The ground-state spin of Cr₈Ni₆ as a 14-site fragment of the kagome lattice

Sites 1, 4, 5, 10, 11, 14 are Ni²⁺ (s = 1); sites 2, 3, 6, 7, 8, 9, 12, 13 are Cr³⁺ (s = 3/2). H = Σ J Sᵢ·Sⱼ over 20 bonds (model values, cm⁻¹):
J = 16 on 1–2, 2–4, 2–5, 3–4, 4–7, 5–6, 5–8, 7–10, 8–11, 9–10, 10–13, 11–12, 11–13, 13–14
J = 12 on 4–5, 10–11
J = 10 on 3–7, 6–8, 7–9, 8–12
Without diagonalizing, which total spin from 0 to 18 has the least energy E(S)? M is the total Sᶻ.

Bounds are rounded outwards (lower ones down, upper ones up). Differences and the percentage come from the printed bounds.

Lieb–Mattis fails on the loop 2–4–5–2, with its 3 antiferromagnetic bonds. A best collinear state turns 2, 3, 6, 7, 8, 9, 12, 13 down and frustrates 3–7, 4–5, 6–8, 7–9, 8–12, 10–11, for an energy −450 + 2×114 = −222 and |M| = 6. A matrix-product state certifies E(2) ≤ −362. Any sector with a lower bound above that is out.

Split H − 40M into solvable pieces, whose minima add up to a lower bound. S(A) sums the spins on the sites A, and a ⊗ b → c gives the sizes of two spins and of their sum. M′ is a piece's own M:
  16 S₁·S₂ − 35M′ is least at 1 ⊗ 3/2 → 3/2: 16×(−1) − 35×(3/2) = −68.5; likewise S₁₃·S₁₄
  6 S₃·S₄ − 15M′ is least at 3/2 ⊗ 1 → 3/2: 6×(−1) − 15×(3/2) = −28.5; likewise S₅·S₆, S₉·S₁₀ and S₁₁·S₁₂
  4 S₄·S(2,7) is least at 1 ⊗ 3 → 2: 4×(−4) = −16; likewise S₅·S(2,8), S₁₀·S(7,13) and S₁₁·S(8,13)
  2 S₇·S(4,10) is least at 3/2 ⊗ 2 → 1/2: 2×(−4.5) = −9; likewise S₈·S(5,11)
  6 S(2,4,5)² − 5M′ is least at spin 1/2: 6×0.75 − 5×(1/2) = 2; likewise S(10,11,13)²
  5 S(3,4,7)² − 20M′ is least at spin 1: 5×2 − 20×1 = −10; likewise S(5,6,8)², S(7,9,10)² and S(8,11,12)²
Bonds in several pieces get their full J: 12 + 4 = 16 on 2–4; 10 + 6 = 16 on 3–4; 10 + 4 + 2 = 16 on 4–7 (and bonds equivalent by symmetry). The pieces' fields total 35 on 1, 14; 35 + 5 = 40 on 2, 13; 20 + 15 = 35 on 3, 6, 9, 12; 20 + 15 + 5 = 40 on 4, 5, 10, 11; 2×20 = 40 on 7, 8. The field missing on single spins costs at most 2×5×1 + 4×5×(3/2) = 40. Subtract the squares' s(s+1) terms, 283. The sum is −2×68.5 − 4×28.5 − 4×16 − 2×9 + 2×2 − 4×10 − 40 − 283 = −692, so at M = S, E(S) ≥ −692 + 40S. That reaches −362 at S ≈ 8.25, and excludes S ≥ 9.

A moment bound minimizes ⟨H⟩ requiring only ⟨O†O⟩ ≥ 0 for spin polynomials O of a given degree (at degree 3, scalars and vectors on connected sites), and that S² acts as S(S+1) in the moments used. Optimality adds two facts about a sector's lowest state: ⟨[H, Sᵢ·Sⱼ×Sₖ]⟩ = 0, and ⟨[O, [H, O]]⟩ ≥ 0 for O = Σ c Sᵢ·Sⱼ. Certified bounds on E(S) (costs are for S = 2), with a dash where one wasn't run:
S | multiplets | degree 1 (29 moments, <0.1 s) ≥ | degree 2 (1137, 2 s) ≥ | + optimality (1137, 3 s) ≥ | + degree 3 (3375, 18 s) ≥ | trial ≤
0 | 167,290 | −468.04 | −377.37 | −375.23 | −367.99 | −361.78
1 | 470,253 | −468.04 | −377.62 | −375.49 | −368.06 | −361.66
2 | 687,813 | −468.04 | −377.41 | −375.00 | −367.61 | −362.00
3 | 790,769 | −468.04 | −374.72 | −371.92 | −365.01 | −358.78
4 | 780,199 | −467.00 | −367.81 | −364.86 | −357.75 | –
5 | 682,479 | −460.97 | −356.19 | – | – | –
6 | 537,015 | −450.13 | −339.28 | – | – | –
7 | 382,526 | −434.50 | −316.83 | – | – | –
8 | 247,114 | −413.86 | −289.23 | – | – | –
The spins not listed are already excluded.

Degree 1 removes none; degree 2 removes S = 5 to 8; optimality removes none; degree 3 removes S = 4. E(2) is enclosed to 5.61 cm⁻¹ (1.5% of 362). The bounds don't decide among S = 0 to 3. The trial energy for S = 0 is 0.22 cm⁻¹ above that for 2, and E(0) is enclosed to 6.21. The collinear 6 is ruled out.

Uncertified mean ⟨Sᶻᵢ⟩ at M = S = 2 in the last relaxation (trial state in brackets): −0.21 (−0.27) on {1,14}, 0.34 (0.41) on {2,13}, 0.82 (0.85) on {3,6,9,12}, −0.21 (−0.27) on {4,5,10,11}, −0.34 (−0.31) on {7,8}. Over all sites they add up to M, apart from rounding.